A ladder of bounds on the lowest ¹A′, ³A′ and ³A″ levels of HeH₃³⁺ (triangle with a tail, R = 1.5 bohr)

Two electrons move in the continuum around fixed nuclei: He, H(1) and H(2) form an equilateral triangle of side R, and H(3) is a distance R beyond H(2), on the line from the triangle's centre, where R = 1.5. In atomic units Ĥ = h₁ + h₂ + 1/r₁₂, with h = −∇²/2 − 2/r_He − 1/r_H(1) − 1/r_H(2) − 1/r_H(3). Energies omit the nuclear repulsion, 2·1/1.5 + 2·2/1.5 + 1/2.898 + 2/2.898 ≈ 5.035. The point group is Cs, with He at (1.02, 0, 0), H(1) at (0.13, 1.21, 0), H(2) at (−0.48, −0.16, 0) and H(3) at (−1.69, −1.05, 0). In each of the sectors ¹A′ (totally symmetric), ³A′ and ³A″ (transforming like z), the levels are E₀ ≤ E₁ ≤ …, with each multiplet counted once. Enclose E₀.

Bounds are rounded outwards (lower ones and ρ down, upper ones up). Percentage gaps come from the printed numbers.

The simplest bound unites the centres. With the hydrogen-like g_A = −∇²/2 − 5/r_A, h = (2/5)g_He + (1/5)g_H(1) + (1/5)g_H(2) + (1/5)g_H(3), so dropping the repulsion and filling each g's shells gives at least −25 for singlets (1s²) and −15.625 for triplets (1s 2s). The states of h below −0.96 are counted by the eigenvalues above 1 of its Birman–Schwinger kernel. Expanding that in 1540 Sturmians, with a bound on the rest, shows that eigenvalue number 14 is at most 0.97, so there are only 13: 9×a′ + 4×a″. Gaussian orbitals |i⟩ approximate those, and 6×a′ + 3×a″ more allow for correlation. Bounds on their residuals prove h ≥ Σ eᵢ|i⟩⟨i| − 0.96(1 − P), where P projects on all 22. These are the main ones used below, with their radius about the centre of charge, their mean inverse distance from each kind of centre (which shows where they sit) and their e:

orbital | √⟨r²⟩ | ⟨1/r_He⟩ | ⟨1/r_H(1)⟩ | ⟨1/r_H(2)⟩ | ⟨1/r_H(3)⟩ | e
1a′ | 1.17 | 1.83 | 0.77 | 0.82 | 0.38 | −3.789
2a′ | 1.42 | 0.90 | 0.68 | 1.16 | 0.67 | −2.656
3a′ | 1.69 | 0.67 | 1.10 | 0.69 | 0.52 | −2.255
1a″ | 1.84 | 0.65 | 0.57 | 0.62 | 0.39 | −1.860
4a′ | 2.3 | 0.53 | 0.48 | 0.69 | 0.87 | −1.728
5a′ | 2.5 | 0.63 | 0.42 | 0.48 | 0.43 | −1.497
2a″ | 2.6 | 0.45 | 0.40 | 0.48 | 0.46 | −1.263
3a″ | 2.8 | 0.43 | 0.45 | 0.42 | 0.32 | −1.159
4a″ | 3.8 | 0.36 | 0.33 | 0.36 | 0.27 | −0.986

¹A′ has 15·16/2 (a′⊗a′) + 7·8/2 (a″⊗a″) = 148 configurations. ³A′ has 15·14/2 (a′⊗a′) + 7·6/2 (a″⊗a″) = 126 configurations. ³A″ has 15·7 (a′⊗a″) = 105 configurations. Without repulsion a configuration has its bare energy, the sum of its e. A state with an electron outside P is only known to lie above −3.789 − 0.96 = −4.749, a ceiling on every bound from these orbitals. Bazley's projection restores part of the repulsion: by Cauchy–Schwarz, 1/r₁₂ is at least the operator that is (Q r₁₂ Q)⁻¹ on a set Q of configurations and 0 elsewhere, so that replacement lowers every level.

Alone in Q, a configuration is lifted by 1/⟨r₁₂⟩, which is less than its true ⟨1/r₁₂⟩, while the others stay at their bare energies. The lowest few are:

sector | configuration | bare | ⟨r₁₂⟩ | bare + 1/⟨r₁₂⟩ | ⟨1/r₁₂⟩
¹A′ | (1a′)² | −3.789 − 3.789 = −7.578 | 1.164 | −6.72 | 1.16
¹A′ | 1a′ 2a′ | −3.789 − 2.656 = −6.445 | 1.606 | −5.82 | 0.896
¹A′ | 1a′ 3a′ | −3.789 − 2.255 = −6.044 | 1.758 | −5.48 | 0.748
¹A′ | 1a′ 4a′ | −3.789 − 1.728 = −5.517 | 2.448 | −5.11 | 0.582
³A′ | 1a′ 2a′ | −3.789 − 2.656 = −6.445 | 1.981 | −5.94 | 0.581
³A′ | 1a′ 3a′ | −3.789 − 2.255 = −6.044 | 2.004 | −5.54 | 0.579
³A′ | 1a′ 4a′ | −3.789 − 1.728 = −5.517 | 2.546 | −5.12 | 0.480
³A′ | 1a′ 5a′ | −3.789 − 1.497 = −5.286 | 2.437 | −4.88 | 0.480
³A″ | 1a′ 1a″ | −3.789 − 1.860 = −5.649 | 2.030 | −5.16 | 0.576
³A″ | 1a′ 2a″ | −3.789 − 1.263 = −5.052 | 2.753 | −4.69 | 0.432
³A″ | 1a′ 3a″ | −3.789 − 1.159 = −4.948 | 2.770 | −4.59 | 0.420
³A″ | 1a′ 4a″ | −3.789 − 0.986 = −4.775 | 3.598 | −4.50 | 0.341

With Q made of all configurations of the lowest orbitals (18 s in all), each sector's first two levels are bounded as follows:

orbitals | size of Q in ¹A′ | E₀ ≥ | E₁ ≥ | size of Q in ³A′ | E₀ ≥ | E₁ ≥ | size of Q in ³A″ | E₀ ≥ | E₁ ≥
1 | 1 | −6.719 | −6.445 | 0 | −6.445 | −6.044 | 0 | −5.649 | −5.052
2 | 3 | −6.700 | −6.044 | 1 | −6.044 | −5.941 | 0 | −5.649 | −5.052
3 | 6 | −6.694 | −5.779 | 3 | −5.941 | −5.540 | 0 | −5.649 | −5.052
4 | 7 | −6.691 | −5.779 | 3 | −5.941 | −5.540 | 3 | −5.157 | −5.052
6 | 16 | −6.671 | −5.757 | 10 | −5.926 | −5.531 | 5 | −5.152 | −5.052
9 | 31 | −6.666 | −5.748 | 22 | −5.920 | −5.527 | 14 | −5.147 | −4.948
13 | 55 | −6.663 | −5.746 | 42 | −5.919 | −5.519 | 36 | −5.136 | ceiling
17 | 101 | −6.637 | −5.730 | 84 | −5.908 | −5.511 | 52 | −5.133 | ceiling
22 | 148 | −6.614 | −5.709 | 126 | −5.901 | −5.504 | 105 | −5.118 | ceiling

For a normalized ψ of K symmetrized correlated Gaussians, λ = ⟨Ĥ⟩ is an upper bound and r = (Ĥ − λ)ψ is the residual. If λ < ρ ≤ E₁, then (Ĥ − E₀)(Ĥ − ρ) ≥ 0, which gives Temple's E₀ ≥ λ − ‖r‖²/(ρ − λ). Even with half its kinetic energy, h is certified to stay above −6.3. So with T the electrons' kinetic energy and any s > 0, Ĥ + c ≥ (T + s)/2 for c = 12.6 + s/2. Dividing the product by Ĥ + c discounts the residual's short wavelengths, and gives the weighted bound E₀ ≥ λ − μ(ρ + c)/(ρ − λ) for a certified μ ≥ 2⟨r|(T + s)⁻¹|r⟩. Both norms are rounded up far enough to cover the rounding of λ.

¹A′ has ρ = −5.709, s = 2 and c = 13.6:

K | λ | ‖r‖² | μ | Temple's bound | weighted bound | seconds
4 | −6.475 | 4.67 | 0.142 | −12.58 | −7.938 | 0.2
8 | −6.524 | 3.02 | 0.0640 | −10.23 | −7.144 | 0.4
16 | −6.549 | 2.16 | 0.0191 | −9.13 | −6.729 | 0.8
32 | −6.5567 | 1.27 | 0.00499 | −8.06 | −6.6032 | 1.8
64 | −6.55839 | 0.468 | 0.000847 | −7.110 | −6.56626 | 4.7
128 | −6.558696 | 0.222 | 0.000103 | −6.820 | −6.559653 | 15
256 | −6.558730 | 0.0764 | 1.44×10⁻⁵ | −6.6487 | −6.558864 | 53

In the last row ρ − λ = 0.849730, so the weighted bound subtracts 1.44×10⁻⁵·7.891/0.849730 ≤ 0.000134.

³A′ has ρ = −5.504, s = 2 and c = 13.6:

K | λ | ‖r‖² | μ | Temple's bound | weighted bound | seconds
4 | −5.778 | 5.42 | 0.198 | −25.6 | −11.629 | 0.2
8 | −5.847 | 2.85 | 0.0756 | −14.16 | −7.632 | 0.5
16 | −5.876 | 2.43 | 0.0302 | −12.41 | −6.534 | 1
32 | −5.887 | 1.41 | 0.00746 | −9.57 | −6.045 | 2.1
64 | −5.8903 | 0.641 | 0.00120 | −7.55 | −5.9155 | 5.5
128 | −5.89073 | 0.296 | 0.000172 | −6.657 | −5.89434 | 16
256 | −5.890797 | 0.110 | 2.48×10⁻⁵ | −6.176 | −5.891317 | 55

In the last row ρ − λ = 0.386797, so the weighted bound subtracts 2.48×10⁻⁵·8.096/0.386797 ≤ 0.000520.

³A″ has ρ = −4.749, s = 2 and c = 13.6:

K | λ | ‖r‖² | μ | Temple's bound | weighted bound | seconds
4 | −5.058 | 2.84 | 0.0781 | −14.25 | −7.296 | 0.3
8 | −5.090 | 2.04 | 0.0322 | −11.08 | −5.926 | 0.6
16 | −5.102 | 1.19 | 0.0102 | −8.48 | −5.358 | 1.4
32 | −5.1067 | 0.744 | 0.00291 | −7.19 | −5.1788 | 3.3
64 | −5.1077 | 0.383 | 0.000650 | −6.18 | −5.1238 | 8.7
128 | −5.10799 | 0.156 | 0.000157 | −5.543 | −5.11187 | 26
256 | −5.108041 | 0.136 | 3.75×10⁻⁵ | −5.487 | −5.108966 | 100

In the last row ρ − λ = 0.359041, so the weighted bound subtracts 3.75×10⁻⁵·8.851/0.359041 ≤ 0.000925.

Here are the lower bounds together. In brackets is each one's gap to the best upper bound, relative to the ionization energy (the ion's ground energy, from a separate trial function, less this level's upper bound: −3.788 + 6.558 = 2.770 for ¹A′, −3.788 + 5.890 = 2.102 for ³A′, −3.788 + 5.108 = 1.320 for ³A″).

method | ¹A′ | ³A′ | ³A″
united centres | −25 (666%) | −15.625 (463%) | −15.625 (797%)
bare | −7.578 (37%) | −6.445 (26%) | −5.649 (41%)
Bazley, one configuration | −6.719 (5.8%) | −6.044 (7.3%) | −5.157 (3.7%)
Bazley, 22 orbitals | −6.614 (2.0%) | −5.901 (0.49%) | −5.118 (0.75%)
Temple | −6.6487 (3.2%) | −6.176 (14%) | −5.487 (29%)
weighted | −6.558864 (0.0048%) | −5.891317 (0.025%) | −5.108966 (0.070%)
E₀ ∈ | [−6.558864, −6.558730] | [−5.891317, −5.890797] | [−5.108966, −5.108041]

³A′ − ¹A′ is in [0.667413, 0.668067], and the first row whose bound on ³A′ proves that order is "bare". ³A″ − ¹A′ is in [1.449764, 1.450823], and the first row whose bound on ³A″ proves that order is "bare". Adding at least 5.035 for the centres puts ¹A′ above −1.524, at least 1.323 above separated ground-state He + H⁺ + H⁺ + H⁺ (at most −(2 − 5/16)² ≤ −2.847, by a screened 1s² trial function). Adding at least 5.035 for the centres puts ³A′ above −0.857, at least 1.643 above separated ground-state He⁺ + H + H⁺ + H⁺ (−2 − 1/2 = −2.5). The lowest triplet is ³A′, as the same methods give ³A″ ≥ −5.108966. The last trial functions have these means, which are not bounds (Σ runs over the electrons, and equivalent centres are averaged):

state | kinetic energy | r₁₂ | 1/r₁₂ | Σ1/r_He | Σ1/r_H(1) | Σ1/r_H(2) | Σ1/r_H(3)
¹A′ | 2.879 | 1.46 | 0.885 | 3.080 | 1.592 | 1.749 | 0.822
³A′ | 3.210 | 2.19 | 0.523 | 2.609 | 1.363 | 1.889 | 1.153
³A″ | 2.567 | 2.32 | 0.502 | 2.351 | 1.297 | 1.394 | 0.783